Sturmian bounds for H₅⁴⁺ as a piece of the body-centred cubic lattice

Nuclei 1–5, each of charge 1, are fixed at (0,1,1), (1,0,2), (2,1,1), (3,0,0) and (3,2,2), in units of 4/√3. An electron in ℝ³, at distances r₁, …, r₅ from them, has H = −½Δ − 1/r₁ − … − 1/r₅ in atomic units. We enclose its ground energy E.

Bounds are rounded outwards (lower ones down, upper ones up), and the ratios Mv/v up for E's lower bound and down for its upper one. Gaps and percentages of −E come from the printed bounds.

The point group Cs makes the sites within {4,5} equivalent. The table gives the distances Rᵢⱼ, the potential of the other charges Zⱼ, and ⟨H⟩ (rounded up) in each nucleus's own 1s orbital. Distances, overlaps and matrices are shown rounded, but used unrounded.
site | to 1 | to 2 | to 3 | to 4 | to 5 | Σ Zⱼ/Rᵢⱼ | 1s energy
1 | 0 | 4 | 4.62 | 7.66 | 7.66 | 0.728 | −1.22
2 | 4 | 0 | 4 | 6.53 | 6.53 | 0.806 | −1.30
3 | 4.62 | 4 | 0 | 4 | 4 | 0.967 | −1.46
4 | 7.66 | 6.53 | 4 | 0 | 6.53 | 0.687 | −1.18
Site 3 gives E ≤ −1.46, and merging all 5 units of charge gives E ≥ −12.5.

In the inner product of −½Δ + k²/2, k/rᵢ = Σₙ Pᵢₙ/n, where Pᵢₙ projects on the n² Sturmians of shell n about site i (hydrogen orbitals, all with exponent k). So H ≥ −k²/2 exactly when K = Σ ZᵢPᵢₙ/n is at most k (Birman–Schwinger). Past shell N, replacing 1/n by 1/(N+1) raises K and gives a lower bound on E, while replacing it by 0 gives an upper bound. As Σₙ Pᵢₙ = 1, either leaves a finite matrix.

For N = 1, K ≤ 2.5 + ½Σ ZᵢPᵢ₁, and that sum's nonzero eigenvalues are those of Mᵢⱼ = S(Rᵢⱼ)Zⱼ, with the overlap S(R) = (1+kR)e^(−kR). For a positive v, the top one lies between the least and greatest (Mv)ᵢ/vᵢ (Collatz–Wielandt). At k = 3.05, S(4) = 6.6×10⁻⁵ and the rest are under 0.0005. With v = 1 the greatest ratio is 1.001. So K ≤ 2.5 + 1.001/2 ≤ 3.05, and E ≥ −4.65125.
For the upper bound, K ≥ Σ ZᵢPᵢ₁. At k = 1.11, S(4) = 0.064, S(4.62) = 0.036, S(6.53) = 0.0059 and S(7.66) = 0.0019. Here are M, with its columns summed over equivalent sites, and a v:
M | 1 | 2 | 3 | 4,5 | v | Mv/v
1 | 1 | 0.064 | 0.036 | 0.004 | 1 | 1.140
2 | 0.064 | 1 | 0.064 | 0.012 | 1 | 1.204
3 | 0.036 | 0.064 | 1 | 0.128 | 2 | 1.114
4 | 0.002 | 0.006 | 0.064 | 1.006 | 1 | 1.141
So K reaches 1.114 ≥ 1.11, and E ≤ −0.61605.

More shells, with k tuned, give these bounds in interval arithmetic. Only functions invariant under Cs are needed, as the ground state is positive.
N | functions | tail 5/(N+1) | lower | upper | gap/(−E) | time
1 | 4 | 5/2 | −4.51 | −0.63 | 263% | 20 ms
2 | 17 | 5/3 | −2.73 | −0.77 | 133% | 20 ms
3 | 44 | 5/4 | −2.02 | −0.98 | 70% | 20 ms
4 | 90 | 1 | −1.70 | −1.18 | 35% | 30 ms
6 | 259 | 5/7 | −1.53 | −1.42 | 7.5% | 60 ms
8 | 564 | 5/9 | −1.503 | −1.459 | 3.0% | 0.3 s
12 | 1742 | 5/13 | −1.490 | −1.476 | 0.95% | 3.1 s
From N = 8 to 12 the gap falls like N^−2.8. The upper bound passes site 3's −1.46 by N = 12. An uncertified Ritz calculation in 251 Gaussians gives −1.484.

A cut only misprices the weight beyond it. Here, uncertified, are the N = 12 trial state's weights ⟨Pᵢₙ⟩ in percent, the Gaussians' ⟨1/rᵢ⟩ = −∂E/∂Zᵢ, and the same derivative of the N = 2 lower bound.
site | n=1 | 2 | 3 | 4 | 5 | 6 | 7 | n>7 | ⟨1/rᵢ⟩ | at N=2
1 | 1.2 | 2.4 | 8.0 | 19.8 | 28.0 | 20.1 | 8.1 | 12.4 | 0.236 | 0.960
2 | 5.5 | 6.9 | 14.5 | 25.7 | 25.1 | 10.7 | 3.4 | 8.2 | 0.316 | 1.17
3 | 63.3 | 23.9 | 6.3 | 3.1 | 1.9 | 0.4 | 0.4 | 0.7 | 0.897 | 1.42
4 | 1.0 | 2.5 | 9.5 | 24.4 | 31.3 | 16.7 | 4.3 | 10.3 | 0.246 | 0.939
So ⟨−½Δ⟩ ≈ −1.484 + 0.236 + 0.316 + 0.897 + 2×0.246 ≈ 0.46. Cutting only some sites from 8 shells to 2 drops the lower bound from −1.503 to −1.968 for {4,5} (32% of −E), −1.704 for {1} (14%), −1.671 for {2} (11%) and −1.562 for {3} (4.0%).

Taking one nucleus away, with the others fixed, releases its repulsion less the rise in E:
removed | N | new E | repulsion lost | net energy released
1 | 15 | [−1.2699, −1.2641] | [0.727, 0.728] | [0.501, 0.522]
2 | 13 | [−1.2318, −1.2220] | [0.806, 0.807] | [0.538, 0.563]
3 | 11 | [−1.102, −1.073] | [0.966, 0.967] | [0.549, 0.593]
4 | 8 | [−1.276, −1.241] | [0.686, 0.687] | [0.437, 0.487]
These bounds don't decide whether losing 2 or 3 releases most.